Grand potential of free fermions on the floret pentagonal lattice with two types of bond at T = 1/2

The infinite floret pentagonal lattice has sites A to I in each cell (r₁,r₂). With a bare letter meaning cell 0, the bonds of type 1 are the translates of A–B, A–D, A–I(0,−1), B–E, C–D, C–F(−1,0), E–F, F–G and G–I; those of type 2 are the translates of B–H(1,−1), C–H(0,−1), D–H, E–H, G–H(1,0) and H–I. Spinless fermions hop with the one-particle matrix h, whose elements are −1 on type 1 and −2 on type 2, at zero chemical potential. With Boltzmann's constant 1, bound W = −T ln 2 − Ω, where Ω is the grand potential per site.

Bounds are rounded outwards (lower ones down, upper ones up), and the gaps between them come from the printed numbers.

Over h's eigenvalues ε, Ω = ⟨ε⟩/2 − T⟨ln 2cosh(ε/2T)⟩. So W is the mean of g(x) = (1/2) ln cosh(√x) over the spectrum of x = h². As a sum of T ln(1 + x/ν²) over Matsubara frequencies ν, g has derivatives of alternating sign. The absolute entries of h map the site weights (1, 1, 1, 1, 1, 1, 1, 2, 1) to (3, 6, 6, 6, 6, 3, 6, 12, 6), at most 6 times as much, so x ≤ 36.

Summing the squares in a row of hᵏ gives the diagonal of h²ᵏ.
At A and F, h²: 3×1² = 3; h⁴: 3² + 3×2² + 3×1² = 24; h⁶: 3×8² + 15×4² + 3×2² + 3×1² = 447; h⁸: 3×56² + 24² + 3×13² + 6×8² + 6×5² + 27×4² = 11457.
At B, C, D, E, G and I, h²: 2² + 2×1² = 6; h⁴: 6² + 5×4² + 2² + 3×1² = 123; h⁶: 52² + 11² + 8² + 15×4² + 2×2² + 4×1² = 3141; h⁸: 123² + 5×112² + 62² + 3×13² + 2×10² + 8×8² + 4×5² + 22×4² = 83364.
At H, h²: 6×2² = 24; h⁴: 24² + 12×2² = 624; h⁶: 6×52² + 6×4² + 18×2² = 16392; h⁸: 624² + 6×62² + 6×56² + 12×10² + 24×8² + 6×4² = 434088.

For k = 0, 1, …, the moments mₖ = ⟨xᵏ⟩ begin 1, 22/3, 470/3, 12044/3, 106354, 2851954, 231571924/3, 6324579766/3. The means of (36 − x)xᵏ begin 86/3, 322/3, 4876/3, 38174, 976790, 76439108/3.

A Gauss, Radau or Lobatto rule replaces the spectrum by a few weighted nodes with the same moments up to order K, fixing none, one or both ends of x's range as nodes. The others are the roots of a polynomial that is orthogonal under the weight which vanishes at those ends. The rule integrates a Hermite interpolant of g, whose remainder has one sign, so rules with a node at 0 give lower bounds and the others upper bounds.
K = 1: Lobatto gives (43/54) g(0) + (11/54) g(36), so W ≥ 0.540.
   Gauss gives g(22/3), so W ≤ 1.010.
K = 2: Radau gives (463/705) g(0) + (242/705) g(235/11), so W ≥ 0.674.
   Radau gives 0.8887 g(161/43) + (463/4161) g(36) ≈ 0.5610 + 0.2953, so W ≤ 0.857.
K = 3: Lobatto gives 0.5994 g(0) + 0.3398 g(106/7) + (479/7884) g(36) ≈ 0 + 0.5435 + 0.1612, so W ≥ 0.704.
   Gauss, from the roots of 463x² − 12896x + 22034, gives 0.7725 g(1.829) + 0.22751 g(26.024) ≈ 0.2796 + 0.5015, so W ≤ 0.782.
K = 4: Radau, from the roots of 11017x² − 339671x + 1225301, gives 0.3757 g(0) + 0.4140 g(4.172) + 0.2103 g(26.66) ≈ 0 + 0.2828 + 0.4700, so W ≥ 0.752.
   Radau, from the roots of 78913x² − 2069705x + 3275177, gives 0.76048 g(1.6915) + 0.22469 g(24.536) + 0.01483 g(36) ≈ 0.2582 + 0.4786 + 0.0394, so W ≤ 0.777.
K = 5: Lobatto, from the roots of x² − 29.401x + 89.552, gives 0.3216 g(0) + 0.4590 g(3.451) + 0.21387 g(25.950) + 0.005543 g(36) ≈ 0 + 0.2728 + 0.4706 + 0.0147, so W ≥ 0.758.
   Gauss, from the roots of 1381131x³ − 56059025x² + 528974767x − 641348296, gives 0.71871 g(1.4181) + 0.086938 g(12.093) + 0.194355 g(27.0783) ≈ 0.21061 + 0.12107 + 0.43833, so W ≤ 0.771.

Gaps are relative to the last row's midpoint, W ≈ 0.762, and some odd K are skipped.
K | W ≥ | W ≤ | gap/W
6 | 0.7599 | 0.7659 | 0.79%
7 | 0.7603 | 0.7628 | 0.33%
8 | 0.7613 | 0.7625 | 0.16%
10 | 0.76194 | 0.76224 | 0.039%
12 | 0.761993 | 0.762056 | 0.0083%
14 | 0.762030 | 0.762045 | 0.0020%
16 | 0.7620322 | 0.7620358 | 0.00047%
18 | 0.76203386 | 0.76203464 | 0.00010%
19 | 0.76203400 | 0.76203445 | 5.9×10⁻⁵%
These rules and 20 exact moments took 0.5 s. The high-temperature series begins 11/6 − 235/36 + 6022/135 − 904009/2520 ≈ −318.8, with growing terms. At K = 8, knowing only x ≤ 72 gives W ≤ 0.7626, and having no ceiling W ≤ 0.7628, which multiply the gap by 1.1 and 1.3.

Now reverse the hopping's sign on the G–H(1,0) bonds.
The moments become 1, 22/3, 470/3, 12044/3, 953858/9, 25398146/9, …, first differing at m₄. With the same K for both models, it takes K = 8 to prove that this lowers Ω, by W ≥ 0.7632 against the old bound, W ≤ 0.7625.